An exciton on an ionized acceptor in a cavity of radius 2: a lower bound from the local energy, built term by term

Particles 1 and 2 move with masses 1 and 5 and charges −1 and 1, around a fixed particle 3 of charge −1. The distances of 1 and 2 from 3 are a and b, and from each other u. Throughout, ∇² stands for Σ∇ᵢ²/mᵢ and ∇f·∇g for Σ∇ᵢf·∇ᵢg/mᵢ, summed over the moving particles. A hard wall confines them to a ≤ 2 and b ≤ 2. E is the ground-state energy. In units with ħ = 1, in which the Coulomb energy of unit charges at unit distance is 1,
  H = −∇²/2 + V, with V = 1/a − 1/b − 1/u.
A large variational calculation gives E ≈ −1.25083 (computed). The task is to prove a lower bound without a basis set.

The configurations are |a − b| ≤ u ≤ a + b, with a ≤ 2 and b ≤ 2. The cosines of the triangle's angles at 1, 2 and 3 are c₁ = (a² + u² − b²)/(2au), c₂ = (b² + u² − a²)/(2bu) and c = (a² + b² − u²)/(2ab). The lowest state is unique and has no nodes, so it is a function of a, b and u. With Δ = ∇²,
  |∇a|² = 1, |∇b|² = 1/5, |∇u|² = 6/5, ∇a·∇b = 0, ∇a·∇u = c₁, ∇b·∇u = c₂/5, Δa = 2/a, Δb = 2/(5b), Δu = 12/(5u).

The local energy of φ = exp(−S) is
  W = Hφ/φ = V + ΔS/2 − |∇S|²/2.
For any state ψ of this form, integration by parts gives ⟨ψ|H − W|ψ⟩ = ∫|∇ψ − ψ∇φ/φ|²/2 ≥ 0, so E ≥ inf W (Barta's inequality). Here S must be finite inside the region. It may have cusps, but no kink across a surface, which would add a delta function to W. W is concave in the coefficients of S, so optimizing them is a convex problem with one constraint for each configuration, and only a few constraints are active. Adding a multiple of f to S changes W at the rate Δf/2 − ∇S·∇f. It can raise the best bound by at most its coefficient times the sum of these rates, weighted by the active constraints' Lagrange multipliers. Limits are for ε → 0⁺. Where W diverges, the constraint is that its leading coefficient is not negative, and the rates are those of that coefficient. The rates use the printed coefficients. Multipliers and optimized values are only computed. The multipliers add up to 1, apart from those where W diverges, and negligible ones are left out. “Proved” means that W ≥ the bound, with its denominators cleared, was verified rigorously for all configurations by Bernstein subdivision. Proved bounds are rounded down, and the gaps and their percentages come from the bounds and E as printed.

Start with S = αa + βb + γu + δ ln(4 − a²) + η ln(4 − b²), for which
  W = (α + 1)/a + (β − 5)/(5b) + (6γ − 5)/(5u) − 3γ²/5 − 3δ/(4 − a²) − 2δa²/(4 − a²)² − 3η/(5(4 − b²)) − 2ηb²/(5(4 − b²)²) − (α − 2δa/(4 − a²))²/2 − (β − 2ηb/(4 − b²))²/10 − γc₁(α − 2δa/(4 − a²)) − γc₂(β − 2ηb/(4 − b²))/5.
With η = 0, δ = −1, γ = 0.84, β = 5 and α = −0.5, E ≥ −2.21 is proved, which leaves a gap of 0.96 to the computed E.
At the optimum, the active constraints are:
  (1) a = 1.11, b = 0.89, u = 2 (in line on opposite sides of 3): multiplier 0.91
  (2) a = 0.64, b = 1.02, u = 0.38 (in line on the same side of 3): multiplier 0.09
  (3) a = 1 + ε, b = ε, u = 1 (particle 2 at 3, in line on the same side of 3): εW → β/5 − 1, multiplier 4.7
  (4) a = 1 − ε, b = 2 − ε, u = 1 (particle 2 at the wall, in line on the same side of 3): ε²W → −η²/10 − η/10, multiplier 4.4
  (5) a = 1, b = 1, u = ε (particles 1 and 2 together): εW → 6γ/5 − 1, multiplier 1.2
  (6) a = 2 − ε, b = 1 − ε, u = 1 (particle 1 at the wall, in line on the same side of 3): ε²W → −δ²/2 − δ/2, multiplier 1.1
Constraint (1) lies on a = b + ℓ, u = 2b + ℓ for some ℓ, where
  W = (β − 5)/(5b) − 3δ/((2 + b + ℓ)(2 − b − ℓ)) − 2δ(b + ℓ)²/((2 + b + ℓ)²(2 − b − ℓ)²) + (6γ − 5)/(5(2b + ℓ)) − 3η/(5(4 − b²)) − 2ηb²/(5(4 − b²)²) + (α + 1)/(b + ℓ) − (α + γ − 2δ(b + ℓ)/((2 + b + ℓ)(2 − b − ℓ)))²/2 − (β + γ − 2ηb/(4 − b²))²/10.

Each new term comes from a scan of simple ones, with constants sized from the variational wave function. Every candidate in turn is added, with all the coefficients roughly optimized, and one is picked by how much of the gap it closes, with a penalty for a long Δf. The other candidates shown are sampled afterwards, favouring those that gain, but leaving out any that beat it or nearly tie. Pairs of the candidates shown are tried too, though some may be skipped. A pair is kept only if it looks clearly better than those tried that include the term picked and have no tiny coefficient. The search also tries dropping a term that it added earlier, or changing any constant in it. These tries are reported only when they are adopted.

Round 1. About 190 candidates are tried for a term ζf, including these:
  f = u²/(1 + a + b), Δf = 36/(5(1 + a + b)) − 2u²/(a(1 + a + b)²) − 2u²/(5b(1 + a + b)²) − 4u(5c₁ + c₂)/(5(1 + a + b)²) + 12u²/(5(1 + a + b)³).
  f = bu/(a + b + u), Δf = −(a⁴ − 8a²b² + 2a²bu − 3a²u² − 12ab³ − 2au³ − 5b⁴ + 10b³u + 5b²u²)/(5abu(a + b + u)²).
  f = (b − u)²/(5 + b + u)², Δf = 4(b − u)/(5b(5 + b + u)²) − 24(b − u)/(5u(5 + b + u)²) + 2(7 − 2c₂)/(5(5 + b + u)²) − 4(b − u)²/(5b(5 + b + u)³) − 24(b − u)²/(5u(5 + b + u)³) + 8(b − u)/(5 + b + u)³ + 6(7 + 2c₂)(b − u)²/(5(5 + b + u)⁴).
  f = bu/(0.5 + b + u), Δf = 12b/(5u(0.5 + b + u)) + 2u/(5b(0.5 + b + u)) + 2c₂/(5(0.5 + b + u)) − 2b(12 + c₂)/(5(0.5 + b + u)²) − 2u(2 + c₂)/(5(0.5 + b + u)²) + 2bu(7 + 2c₂)/(5(0.5 + b + u)³).
  f = ln(3 + u), Δf = 12/(5u(3 + u)) − 6/(5(3 + u)²).
With all the coefficients optimized again:
  f | rates at (1), (2), (3), (4), (5), (6) | weighted sum | best ζ | bound
  u²/(1 + a + b) | −1.7, 0.80, −0.05, 0, 0, 0 | −1.7 | −0.49 | −1.70
  bu/(a + b + u) | −0.53, 0.082, 0.1, 0, 0.6, 0 | 0.72 | 1.5 | −1.76
  (b − u)²/(5 + b + u)² | −0.0053, −0.026, −0.013, 0, −0.078, 0 | −0.16 | no gain (meaning under about 1% of what is left to gain)
  bu/(0.5 + b + u) | −0.63, 0.11, 0.13, 0, 0.8, 0 | 1.0 | no gain
  ln(3 + u) | −0.37, 0.25, 0, 0, 0.4, 0 | 0.17 | 5.9 | −1.88
Keep u²/(1 + a + b), so that S = αa + βb + γu + δ ln(4 − a²) + η ln(4 − b²) + ζu²/(1 + a + b).
With ζ = −0.5, η = 0, δ = −0.99, γ = 0.87, β = 5 and α = −0.05, E ≥ −1.71 is proved, which leaves a gap of 0.46.
At the optimum, the active constraints are:
  (1) a = 1.15, b = 0.75, u = 1.3 (84° apart as seen from 3): multiplier 0.778
  (2) a = 0.8, b = 1.06, u = 0.26 (in line on the same side of 3): multiplier 0.22
  (3) a = 1.96, b = 1.86, u = 0.1 (in line on the same side of 3): multiplier 0.002
  (4) a = ε + ε², b = ε², u = ε + 2ε² (both at 3, in line on opposite sides of 3): ε²W → β/5 − 1, multiplier 4.2
  (5) a = 1 − ε, b = 2 − ε, u = 1 (particle 2 at the wall, in line on the same side of 3): ε²W → −η²/10 − η/10, multiplier 3.4

Round 2. About 190 candidates are tried for a term κf, including these:
  f = ab/(a + b), Δf = 2(a⁴ + 5b⁴)/(5ab(a + b)³).
  f = au/(0.5 + a + u), Δf = 12a/(5u(0.5 + a + u)) + 2u/(a(0.5 + a + u)) + 2c₁/(0.5 + a + u) − 2a(12 + 5c₁)/(5(0.5 + a + u)²) − 2u(2 + c₁)/(0.5 + a + u)² + 2au(11 + 10c₁)/(5(0.5 + a + u)³).
  f = (a − b)/(5 + a + b), Δf = −2(25a − 125b + 15a² − 75b² + 2a³ − 10b³)/(5ab(5 + a + b)³).
  f = bu, Δf = 12b/(5u) + 2u/(5b) + 2c₂/5.
  f = ln(1 + a + b + u), Δf = 2/(a(1 + a + b + u)) + 2/(5b(1 + a + b + u)) + 12/(5u(1 + a + b + u)) − 2(6 + 5c₁ + c₂)/(5(1 + a + b + u)²).
  f = ln(2 + a + b + u), Δf = 2/(a(2 + a + b + u)) + 2/(5b(2 + a + b + u)) + 12/(5u(2 + a + b + u)) − 2(6 + 5c₁ + c₂)/(5(2 + a + b + u)²).
With all the coefficients optimized again:
  f | rates at (1), (2), (3), (4), (5) | weighted sum | best κ | bound
  ab/(a + b) | −0.47, 0.15, −6.1, 0.2, 0 | 0.50 | 0.25 | −1.63
  au/(0.5 + a + u) | −0.31, 0.76, −9.6, 0, 0 | −0.093 | −0.099 | −1.69
  (a − b)/(5 + a + b) | 0.055, 0.36, −2.7, −0.04, 0 | −0.051 | −9.1 | −1.50
  bu | −1.5, 3.2, −23, 0, 0 | −0.51 | −0.050 | −1.69
  ln(1 + a + b + u) | −0.59, 1.2, −7.8, 0.2, 0 | 0.63 | 0.17 | −1.65
  ln(2 + a + b + u) | −0.46, 0.88, −6.5, 0.1, 0 | 0.24 | 0.34 | −1.66
Keep (a − b)/(5 + a + b), so that S = αa + βb + γu + δ ln(4 − a²) + η ln(4 − b²) + ζu²/(1 + a + b) + κ(a − b)/(5 + a + b).
With κ = −9, ζ = −0.7, η = 0, δ = −0.94, γ = 0.95, β = 3.2 and α = 1.23, E ≥ −1.51 is proved, which leaves a gap of 0.26.
At the optimum, the active constraints are:
  (1) a = 1.21, b = 0.21, u = 1.24 (93° apart as seen from 3): multiplier 0.78
  (2) a = 0.45, b = 0.7, u = 0.25 (in line on the same side of 3): multiplier 0.19
  (3) a = 1.83, b = 1.53, u = 0.3 (in line on the same side of 3): multiplier 0.03
  (4) a = ε + ε², b = ε², u = ε + 2ε² (both at 3, in line on opposite sides of 3): ε²W → β/5 − κ/25 − 1, multiplier 1.1
  (5) a = 1 − ε, b = 2 − ε, u = 1 (particle 2 at the wall, in line on the same side of 3): ε²W → −η²/10 − η/10, multiplier 0.31

Round 3. About 190 candidates are tried for a term νf, including these:
  f = a/(0.5 + b + u), Δf = 2/(a(0.5 + b + u)) − 2a/(5b(0.5 + b + u)²) − 12a/(5u(0.5 + b + u)²) − 2c₁/(0.5 + b + u)² + 2a(7 + 2c₂)/(5(0.5 + b + u)³).
  f = (a − b)³/(3 + u)², Δf = 6(a − b)²/(a(3 + u)²) − 6(a − b)²/(5b(3 + u)²) + 36(a − b)/(5(3 + u)²) − 24(a − b)³/(5u(3 + u)³) + 12(a − b)²(c₂ − 5c₁)/(5(3 + u)³) + 36(a − b)³/(5(3 + u)⁴).
  f = au, Δf = 12a/(5u) + 2u/a + 2c₁.
  f = (a − b)³/(0.3 + u)², Δf = 6(a − b)²/(a(0.3 + u)²) − 6(a − b)²/(5b(0.3 + u)²) + 36(a − b)/(5(0.3 + u)²) − 24(a − b)³/(5u(0.3 + u)³) + 12(a − b)²(c₂ − 5c₁)/(5(0.3 + u)³) + 36(a − b)³/(5(0.3 + u)⁴).
  f = b/(2 + a + u), Δf = 2/(5b(2 + a + u)) − 2b/(a(2 + a + u)²) − 12b/(5u(2 + a + u)²) − 2c₂/(5(2 + a + u)²) + 2b(11 + 10c₁)/(5(2 + a + u)³).
  f = b(u − a)/(5 + a + u).
With all the coefficients optimized again:
  f | rates at (1), (2), (3), (4), (5) | weighted sum | best ν | bound
  a/(0.5 + b + u) | −0.063, 2.4, −1.8, 0, 0 | 0.35 | 0.44 | −1.428
  (a − b)³/(3 + u)² | 0.076, −0.0014, −0.045, 0, 0 | 0.058 | 0.34 | −1.491
  au | −0.46, 1.1, −3.7, 0, 0 | −0.26 | no gain
  (a − b)³/(0.3 + u)² | 0.37, 2.0, −2.8, 0, 0 | 0.58 | 0.049 | −1.480
  b/(2 + a + u) | 0.0069, −0.89, 0.63, 0.1, 0 | −0.035 | −0.27 | −1.497
  b(u − a)/(5 + a + u) | 0.0019, 0.061, 0.60, 0, 0 | 0.031 | 0.81 | −1.483
Keep a/(0.5 + b + u), so that S = αa + βb + γu + δ ln(4 − a²) + η ln(4 − b²) + ζu²/(1 + a + b) + κ(a − b)/(5 + a + b) + νa/(0.5 + b + u).
With ν = 0.4, κ = −13, ζ = −0.67, η = 0, δ = −0.94, γ = 1.04, β = 2.58 and α = 1.546, E ≥ −1.433 is proved, which leaves a gap of 0.18.
At the optimum, the active constraints are:
  (1) a = 1.16, b = 0.19, u = 1.18 (91° apart as seen from 3): multiplier 0.8
  (2) a = 0.37, b = 0.85, u = 0.48 (in line on the same side of 3): multiplier 0.11
  (3) a = 0.6, b = 0.1, u = 0.7 (in line on opposite sides of 3): multiplier 0.06
  (4) a = 1.84, b = 1.6, u = 0.24 (in line on the same side of 3): multiplier 0.03
  (5) a = 0.5, b = 0.5, u = ε (particles 1 and 2 together): εW → 6γ/5 − 3ν/5 − 1, multiplier 0.24

Round 4. About 190 candidates are tried for a term τf, including these:
  f = ln(0.2 + (b − u)²), Δf = 4(b − u)/(5b(0.2 + (b − u)²)) − 24(b − u)/(5u(0.2 + (b − u)²)) + 2(7 − 2c₂)/(5(0.2 + (b − u)²)) + 4(2c₂ − 7)(b − u)²/(5(0.2 + (b − u)²)²).
  f = (b − u)/(1 + a), Δf = 2/(5b(1 + a)) − 12/(5u(1 + a)) − 2(b − u)/(a(1 + a)²) + 2c₁/(1 + a)² + 2(b − u)/(1 + a)³.
  f = ln(2 + (b − u)²), Δf = 4(b − u)/(5b(2 + (b − u)²)) − 24(b − u)/(5u(2 + (b − u)²)) + 2(7 − 2c₂)/(5(2 + (b − u)²)) + 4(2c₂ − 7)(b − u)²/(5(2 + (b − u)²)²).
  f = (b − u)/(0.3 + a), Δf = 2/(5b(0.3 + a)) − 12/(5u(0.3 + a)) − 2(b − u)/(a(0.3 + a)²) + 2c₁/(0.3 + a)² + 2(b − u)/(0.3 + a)³.
  f = (b − u)²/(0.3 + a), Δf = 4(b − u)/(5b(0.3 + a)) − 24(b − u)/(5u(0.3 + a)) + 2(7 − 2c₂)/(5(0.3 + a)) − 2(b − u)²/(a(0.3 + a)²) + 4c₁(b − u)/(0.3 + a)² + 2(b − u)²/(0.3 + a)³.
With all the coefficients optimized again:
  f | rates at (1), (2), (3), (4), (5) | weighted sum | best τ | bound
  ln(0.2 + (b − u)²) | −1.6, −2.3, −2.3, −0.0016, −2.7 | −2.3 | −0.027 | −1.379
  (b − u)/(1 + a) | 0.26, −2.1, 1.0, 1.4, −0.8 | −0.11 | −0.038 | −1.426
  ln(2 + (b − u)²) | −0.18, −0.036, −0.13, 0.39, −0.53 | −0.27 | −0.15 | −1.410
  (b − u)/(0.3 + a) | 0.31, −5.9, 2.2, 2.4, −1.5 | −0.56 | −0.022 | −1.422
  (b − u)²/(0.3 + a) | −0.19, −2.2, −1.5, 4.8, −1.5 | −0.7 | −0.099 | −1.395
Keep ln(0.2 + (b − u)²), so that S = αa + βb + γu + δ ln(4 − a²) + η ln(4 − b²) + ζu²/(1 + a + b) + κ(a − b)/(5 + a + b) + νa/(0.5 + b + u) + τ ln(0.2 + (b − u)²).
With τ = −0.026, ν = 0.5, κ = −13, ζ = −0.58, η = −0.28, δ = −0.93, γ = 1.026, β = 2.58 and α = 1.5, E ≥ −1.384 is proved, which leaves a gap of 0.13.

So far, S = 1.5a + 2.58b + 1.026u − 0.93 ln(4 − a²) − 0.28 ln(4 − b²) − 0.58u²/(1 + a + b) − 13(a − b)/(5 + a + b) + 0.5a/(0.5 + b + u) − 0.026 ln(0.2 + (b − u)²)
gives E ≥ −1.384. The gap is 14% of the first one. Optimized, all the terms give −1.379, and leaving out one that was added earlier would give:
  without u²/(1 + a + b): −1.85
  without (a − b)/(5 + a + b): −1.69
  without a/(0.5 + b + u): −1.434

The search went further. Those steps are left out, as each gained little or was not proved, but they did lead to a better bound. The best one proved is E ≥ −1.367, which leaves a gap of 0.12, and comes from
  S = 1.59a + 2.43b + 1.04u − 0.95 ln(4 − a²) − 0.6 ln(4 − b²) − 0.61u²/(1 + a + b) − 13.7(a − b)/(5 + a + b) + 0.5a/(0.5 + b + u) − 0.02 ln(0.2 + (b − u)²) − 0.17b⁴.